Coupled CH₃ and CD₃ tops in 2-butanol

In 2-butanol (SMILES CCC(C)O), with the dihedrals O–C–C–C near 60° and C(also bonded to C, H and H)–C–O–H near 175°, top 1 is a CH₃ on C and top 2 a CD₃ on C, with top 1 nearer to the O atom. Let φᵢ be top i's angle from the potential's minimum, right-handed about the bond that points out to it. With pᵢ = −i∂/∂φᵢ, yᵢ = 1 − cos 3φᵢ and sᵢ = sin 3φᵢ, the model on the torus is, in cm⁻¹,

H = 5.5p₁² + 2.89p₂² − 0.49p₁p₂ + 637y₁ + 499y₂ − y₁y₂ − 11s₁s₂.

The potential was fitted to MP2/def2-TZVP energies of relaxed structures (rms error 2 cm⁻¹), and the kinetic terms come from the moments of inertia; the rounded numbers define H. Each pᵢ is conserved modulo 3. Let E(σ₁,σ₂) be the lowest level with pᵢ ≡ σᵢ, and bound E(0,0), E(1,0), E(0,1), E(1,1) and E(1,−1) well enough to order them. All claims are about this model, not about experiment.

Bounds, including derived ones and the separated tops' levels, are rounded outwards (lower ones down, upper ones up), unless marked ≈. The percentage comes from the printed numbers.

First separate the tops, using −0.49p₁p₂ ≥ −0.245(p₁² + p₂²), −y₁y₂ ≥ −0.5(y₁² + y₂²) and −11s₁s₂ ≥ −5.5(s₁² + s₂²), with y² = 2y − s². Then H ≥ h₁ + h₂, with h₁ = 5.255p₁² + 636y₁ − 5s₁² and h₂ = 2.645p₂² + 498y₂ − 5s₂². Plane waves with a bounded tail give their two lowest levels from below: h₁ has 118.769 and 350.158 for σ = 0, and 118.769 and 350.158 for σ = ±1; h₂ has 74.781 and 221.347 for σ = 0, and 74.781 and 221.347 for σ = ±1. The sum of the two tops' lowest levels bounds a sector's lowest level. The smaller sum with one top excited, β, bounds its next level.

In every sector the separable bound is 193.55, and β = 340.116.

Against the upper bound E(0,0) ≤ 201.229412 found below, this is 7.68 too low (3.8% of E(0,0), in 400 ms), whereas the product state closest to the last Ritz vector below gives E(0,0) ≤ 201.275, 0.046 higher. Switching on one coupling at a time (uncertified), −0.49p₁p₂ moves the level by −0.089 and leaves a slack of 5.9; −y₁y₂ moves the level by −0.0080 and leaves a slack of under 0.02; −11s₁s₂ moves the level by −0.0074 and leaves a slack of 1.7.

In waves with pᵢ = σᵢ + 3kᵢ, the diagonal is the kinetic energy plus 1135, and the elements for a step in (p₁, p₂) are −318 for ±(3, 0), −249 for ±(0, 3), 2.5 for ±(3, 3) and −3 for ±(3, −3). Keep |kᵢ| ≤ M. The Ritz vector's mean and variance, evaluated exactly, go into Temple's inequality with β. In the table it first beats the separable bound at M = 4, where it is 201.480 − 280.37/(340.116 − 201.480) ≈ 199.46 for E(0,0). Differences between sectors are taken before the levels' bounds are rounded.

M | E(0,0) | E(1,0) − E(0,0) | E(0,1) − E(0,0) | E(1,1) − E(1,−1) | time
1 | no bound | no bound | no bound | no bound | –
2 | [66, 231] | [−172, 167] | [−168, 166] | [−179, 180] | 20 ms
3 | [182, 205] | [−25, 23] | [−24, 23] | [−27, 27] | 30 ms
4 | [199.4, 201.5] | [−2.4, 2.1] | [−2.4, 2.1] | [−2.8, 2.8] | 50 ms
5 | [201.13, 201.25] | [−0.13, 0.11] | [−0.15, 0.12] | [−0.18, 0.18] | 70 ms
6 | [201.2261, 201.2297] | [−0.0042, 0.0037] | [−0.0056, 0.0038] | [−0.007, 0.007] | 100 ms
7 | [201.229341, 201.229417] | [−9×10⁻⁵, 9×10⁻⁵] | [−0.00014, 0.00009] | [−0.00016, 0.00016] | 200 ms
8 | [201.229410, 201.229413] | [2.7×10⁻⁶, 5.0×10⁻⁶] | [−2.3×10⁻⁶, 1.2×10⁻⁶] | [−2.5×10⁻⁶, 2.5×10⁻⁶] | 200 ms
9 | [201.229411, 201.229412] | [3.888×10⁻⁶, 3.911×10⁻⁶] | [0.5×10⁻⁸, 4.3×10⁻⁸] | [−2.7×10⁻⁸, 2.7×10⁻⁸] | 400 ms
10 | [201.229411, 201.229412] | [3.8996×10⁻⁶, 3.8999×10⁻⁶] | [3.084×10⁻⁸, 3.113×10⁻⁸] | [−2.1×10⁻¹⁰, 2.1×10⁻¹⁰] | 300 ms
11 | [201.229411, 201.229412] | [3.8997×10⁻⁶, 3.8998×10⁻⁶] | [3.1044×10⁻⁸, 3.1047×10⁻⁸] | [−1.2×10⁻¹², 1.2×10⁻¹²] | 500 ms
12 | [201.229411, 201.229412] | [3.8997×10⁻⁶, 3.8998×10⁻⁶] | [3.1045×10⁻⁸, 3.1046×10⁻⁸] | [−7.6×10⁻¹⁵, 1.3×10⁻¹⁵] | 700 ms
13 | [201.229411, 201.229412] | [3.8997×10⁻⁶, 3.8998×10⁻⁶] | [3.1045×10⁻⁸, 3.1046×10⁻⁸] | [−3.154×10⁻¹⁵, −3.127×10⁻¹⁵] | 800 ms

The sign of E(1,0) − E(0,0) is fixed at M = 8, the sign of E(0,1) − E(0,0) is fixed at M = 9 and the sign of E(1,1) − E(1,−1) is fixed at M = 13. The last row's bounds also put E(1,0) − E(0,1) in [3.8687×10⁻⁶, 3.8688×10⁻⁶] and E(1,1) − E(1,0) in [3.1045×10⁻⁸, 3.1046×10⁻⁸], so the order in 2-butanol is E(0,0) < E(0,1) < E(1,0) < E(1,1) < E(1,−1). The splitting E(1,0) − E(0,0) is 116.91 to 116.92 kHz. For independent tops the splittings would add; here the mean of E(1,±1) departs from that by an amount in [−1.88×10⁻¹⁵, −1.83×10⁻¹⁵]. Alone, and uncertified, −0.49p₁p₂ would make E(1,1) − E(1,−1) equal to −3.1×10⁻¹⁵, and −11s₁s₂ to 9.1×10⁻²⁰.

Gaps and ratios use the printed bounds unless stated. Intermediate decimals and uncertified values are each rounded from full precision. The conclusions use the row M = 13.